Temple and Schur bounds for Fe₄ as a cubane

All 4 sites are Fe³⁺ (s = 5/2). H = Σ J Sᵢ·Sⱼ over 6 bonds (model values, cm⁻¹):
J = 55 on 2–3
J = 50 on 1–3, 1–4, 2–4
J = 45 on 3–4
J = 40 on 1–2
Bound E(S), the lowest energy of total spin S, and find the ground state's spin.

Bounds are rounded outwards (lower ones down, upper ones up), and the squared elements w and the terms of Schur's sum are rounded up. Errors and differences come from the printed numbers.

With S(…) summing spins, H is H₀ = 40 S₁·S₂ + 45 S₃·S₄ + 50 S(1,2)·S(3,4) plus V = 5 S₂·S₃. If S(1,2) and S(3,4) have spins a and b, H₀ has Kambe's levels ε = −5 a(a+1) − 2.5 b(b+1) + 25 S(S+1) − 743.75. Also 5 S₂·S₃ ≥ −5×(5/2)×(5/2 + 1) = −43.75.

By Weyl, a sector's nth level is at least its nth ε − 43.75; ρ is this bound for n = 2. Its first Kambe state has ⟨H⟩ = η ≥ E, where each bond of V adds J × projection factors × the dot product of the groups it joins. V's squared elements w to other states follow from 6j symbols, and only nonzero ones are listed. Temple gives E ≥ η − Σw/(ρ − η) if η < ρ. The Schur complement gives E ≥ L if L < ρ and Σ w/(ε − 43.75 − L) ≤ η − L.

S = 0, 6 multiplets: (a, b) = (5, 5) at ε = −968.75, (4, 4) at −893.75, (3, 3) at −833.75, (2, 2) at −788.75, …
  η = −968.75 + 5×(1/2)×(1/2)×(−30) = −1006.25, and ρ = −937.5.
  To (4, 4) at −893.75: w = 5²×275/144 < 47.75
  Temple: E ≥ −1006.25 − 47.75/68.75 ≥ −1006.945.
  Schur: L = −1006.938 works, as 47.75/69.438 ≤ 0.6877 ≤ 0.688.

S = 1, 15 multiplets: (a, b) = (5, 5) at ε = −918.75, (5, 4) at −893.75, (4, 5) at −868.75, (4, 4) at −843.75, …
  η = −918.75 + 5×(1/2)×(1/2)×(−29) = −955, and ρ = −937.5.
  To (5, 4) at −893.75: w = 5²×3/8 = 9.375
  To (4, 5) at −868.75: w = 5²×3/8 = 9.375
  To (4, 4) at −843.75: w = 5²×11/6 < 45.84
  Temple: E ≥ −955 − 64.59/17.5 ≥ −958.691.
  Schur: L = −956.376 works, as 9.375/18.876 + 9.375/43.876 + 45.84/68.876 ≤ 0.4967 + 0.2137 + 0.6656 = 1.376 ≤ 1.376.

Diagonalization certifies −1006.79855 ≤ E(0) ≤ −1006.79854. Errors from that upper end, relative to η − E ≈ −1006.25 + 1006.79854 = 0.54854, with Schur and Ritz keeping the lowest Kambe states exactly:
  Weyl: ≥ −1012.5 (1039%)
  Temple: ≥ −1006.945 (27%)
  1 state: ≥ −1006.938 (25%), ≤ −1006.25 (100%)
  2 states: ≥ −1006.7999 (0.25%), ≤ −1006.7922 (1.2%)
  3 states: ≥ −1006.79856 (<0.01%), ≤ −1006.79849 (<0.01%)
Second-order perturbation theory, −1006.25 − 47.75/75 ≈ −1006.887, is too low by 16% of η − E.

For other spins Weyl gives E(2) ≥ −862.5 from (5, 5), E(3) ≥ −712.5 from (5, 5), E(4) ≥ −512.5 from (5, 5), and no less for the rest. So S = 0 is lowest, by between −956.376 + 1006.79854 = 50.42254 and −955 + 1006.79855 = 51.79855 cm⁻¹.